Casimir bounds for a Heisenberg magnet in a field on the infinite edge-decorated cubic lattice

Site i has spin sᵢ and spin vector Sᵢ (ħ = 1), for which its name also stands. Letters name the sites of a cell, subscripts give the cell's coordinates, and H is the sum of h over all translations. Enclose the ground-state energy per cell, e₀, for
  (a) h = 2a₀₀₀·b₀₀₀ + 2a₀₀₀·c₀₀₀ + 2a₀₀₀·d₀₀₀ + a₁₀₀·b₀₀₀ + a₀₁₀·c₀₀₀ + a₀₀₁·d₀₀₀ − 9(a₀₀₀ᶻ + b₀₀₀ᶻ + c₀₀₀ᶻ + d₀₀₀ᶻ), with spin 5/2 on site a; 1/2 on sites b, c and d
  (b) h = a₀₀₀·b₀₀₀ + a₀₀₀·c₀₀₀ + a₀₀₀·d₀₀₀ + 2a₁₀₀·b₀₀₀ + 2a₀₁₀·c₀₀₀ + 2a₀₀₁·d₀₀₀ − 5(a₀₀₀ᶻ + b₀₀₀ᶻ + c₀₀₀ᶻ + d₀₀₀ᶻ), with all spins 1

Bounds are rounded outwards (lower ones down, upper ones up). Percentages come from the rounded numbers as printed.

(a) Giving each term its own lowest eigenvalue, e₀ ≥ −207/4. Larger blocks can do better, and the addition of angular momenta solves some of them. Translates of a term count as the same term.

If the spins of two groups of sites add up to p ≥ q, the scalar product of their spin vectors is at least −q(p + 1). Two groups of sites whose spins add up to p and q have, at total spin S, a scalar product of at least [S(S+1) − p(p+1) − q(q+1)]/2. When a block's field μ equals one of its allowed values of S, S(S+1)/2 − μS is least there. Allowing single bonds to take shares of the field, write h as the sum of the left sides in
  6(−b₀₀₀ᶻ) ≥ −3
  9(−c₀₀₀ᶻ) ≥ −9/2
  3(−d₀₀₀ᶻ) ≥ −3/2
  a₀₀₁·d₀₀₀ ≥ −(1/2)·(7/2) = −7/4
  a₀₁₀·c₀₀₀ ≥ −7/4
  a₁₀₀·b₀₀₀ ≥ −7/4
  a₀₀₀·b₀₀₀ ≥ −7/4
  a₀₀₀·b₀₀₀ − 3(a₀₀₀ + b₀₀₀)ᶻ ≥ (12 − 35/4 − 3/4)/2 − 9 = −31/4
  2a₀₀₀·c₀₀₀ ≥ −2·(1/2)·(7/2) = −7/2
  2[a₀₀₀·d₀₀₀ − 3(a₀₀₀ + d₀₀₀)ᶻ] ≥ 2[(12 − 35/4 − 3/4)/2 − 9] = −31/2
The shared terms add up: −6 − 1·3 = −9 for b₀₀₀ᶻ; −3 − 2·3 = −9 for d₀₀₀ᶻ; 1 + 1 = 2 for a₀₀₀·b₀₀₀; −1·3 − 2·3 = −9 for a₀₀₀ᶻ. So e₀ ≥ −171/4 = −42.75.

Allowing stars (a site with some of its neighbours), write h as the sum of the left sides in
  a₀₀₁·(d₀₀₀ + c₀₀₁ + d₀₀₁) − 3(d₀₀₀ + a₀₀₁ + c₀₀₁ + d₀₀₁)ᶻ ≥ (12 − 35/4 − 15/4)/2 − 9 = −37/4
  a₁₁₀·(c₁₀₀ + b₀₁₀ + b₁₁₀) − 3(c₁₀₀ + b₀₁₀ + a₁₁₀ + b₁₁₀)ᶻ ≥ −37/4
  a₀₀₀·(b₀₀₀ + c₀₀₀ + d₀₀₀) − 3(a₀₀₀ + b₀₀₀ + c₀₀₀ + d₀₀₀)ᶻ ≥ −37/4
Here 1 + 1 = 2 for a₀₀₀·c₀₀₀, a₀₀₀·d₀₀₀, a₀₀₀·b₀₀₀; −1·3 − 1·3 − 1·3 = −9 for a₀₀₀ᶻ, c₀₀₀ᶻ; −1·6 − 1·3 = −9 for d₀₀₀ᶻ, b₀₀₀ᶻ. So e₀ ≥ −111/4 = −27.75.

For an upper bound, take coherent spins in a plane that contains the field, with sites a to d at 330°, 60°, 60°, 60° from the field in every cell. Each bond gives its coupling times sᵢsⱼ times a cosine, and each site its field term with sᵢ times a cosine. Leaving out any zeros, ⟨h⟩ = −(45/2)·(√3/2) − (9/2)·(1/2) − (9/2)·(1/2) − (9/2)·(1/2) = −27/4 − 45√3/4 ≤ −26.2355.

Hence −27.75 ≤ e₀ ≤ −26.2355, a gap of 5.8% of the trial energy's depth below the spectrum's mean (at 0).

(b) Term by term, e₀ ≥ −38.

Allowing single bonds to take shares of the field, write h as the sum of the left sides in
  3(−b₀₀₀ᶻ) ≥ −3
  3(−c₀₀₀ᶻ) ≥ −3
  4(−d₀₀₀ᶻ) ≥ −4
  2a₀₀₁·d₀₀₀ ≥ −2·1·2 = −4
  2[a₀₁₀·c₀₀₀ − (c₀₀₀ + a₀₁₀)ᶻ] ≥ 2[(2 − 2·2)/2 − 1] = −4
  2[a₁₀₀·b₀₀₀ − (b₀₀₀ + a₁₀₀)ᶻ] ≥ −4
  a₀₀₀·b₀₀₀ ≥ −1·2 = −2
  a₀₀₀·c₀₀₀ ≥ −2
  a₀₀₀·d₀₀₀ − (a₀₀₀ + d₀₀₀)ᶻ ≥ (2 − 2·2)/2 − 1 = −2
Here −3 − 2 = −5 for b₀₀₀ᶻ, c₀₀₀ᶻ; −4 − 1 = −5 for d₀₀₀ᶻ; −2 − 2 − 1 = −5 for a₀₀₀ᶻ. So e₀ ≥ −28.

Allowing stars, write h as the sum of the left sides in
  (2/3)[a₁₁₁·(d₁₁₀ + c₁₀₁ + b₀₁₁) − 3(d₁₁₀ + c₁₀₁ + b₀₁₁ + a₁₁₁)ᶻ] ≥ (2/3)[(12 − 2 − 12)/2 − 9] = −20/3
  (1/3)[a₀₁₁·(d₀₁₀ + c₀₀₁ + c₀₁₁) − 3(d₀₁₀ + c₀₀₁ + a₀₁₁ + c₀₁₁)ᶻ] ≥ (1/3)[(12 − 2 − 12)/2 − 9] = −10/3
  (1/3)[a₁₀₁·(d₁₀₀ + b₀₀₁ + d₁₀₁) − 3(d₁₀₀ + b₀₀₁ + a₁₀₁ + d₁₀₁)ᶻ] ≥ −10/3
  (1/3)[a₁₁₀·(c₁₀₀ + b₀₁₀ + b₁₁₀) − 3(c₁₀₀ + b₀₁₀ + a₁₁₀ + b₁₁₀)ᶻ] ≥ −10/3
  (2/3)a₁₁₁·(d₁₁₀ + c₁₀₁ + b₀₁₁ + b₁₁₁ + c₁₁₁ + d₁₁₁) ≥ −(2/3)·1·7 = −14/3
Here 2/3 + 1/3 + 1/3 + 2/3 = 2 for a₀₀₁·d₀₀₀, a₀₁₀·c₀₀₀, a₁₀₀·b₀₀₀; −(2/3)·3 − (1/3)·3 − (1/3)·3 − (1/3)·3 = −5 for a₀₀₀ᶻ; −(2/3)·3 − (1/3)·3 − (1/3)·6 = −5 for d₀₀₀ᶻ, b₀₀₀ᶻ; −(2/3)·3 − (1/3)·6 − (1/3)·3 = −5 for c₀₀₀ᶻ; 1/3 + 2/3 = 1 for a₀₀₀·c₀₀₀, a₀₀₀·d₀₀₀, a₀₀₀·b₀₀₀. So e₀ ≥ −64/3 ≥ −21.3334.

For an upper bound, take the state, repeated in every cell, with
  a₀₀₀ᶻ = −1, b₀₀₀ᶻ = c₀₀₀ᶻ = d₀₀₀ᶻ = 1
A bond between separate factors of the state gives ⟨Sᵢᶻ⟩⟨Sⱼᶻ⟩. This gives ⟨h⟩ = −1 − 1 − 1 + 2·(−1) + 2·(−1) + 2·(−1) − 5·2 = −19.

Hence −21.3334 ≤ e₀ ≤ −19, a gap of 12% of the trial energy's depth below the spectrum's mean (at 0).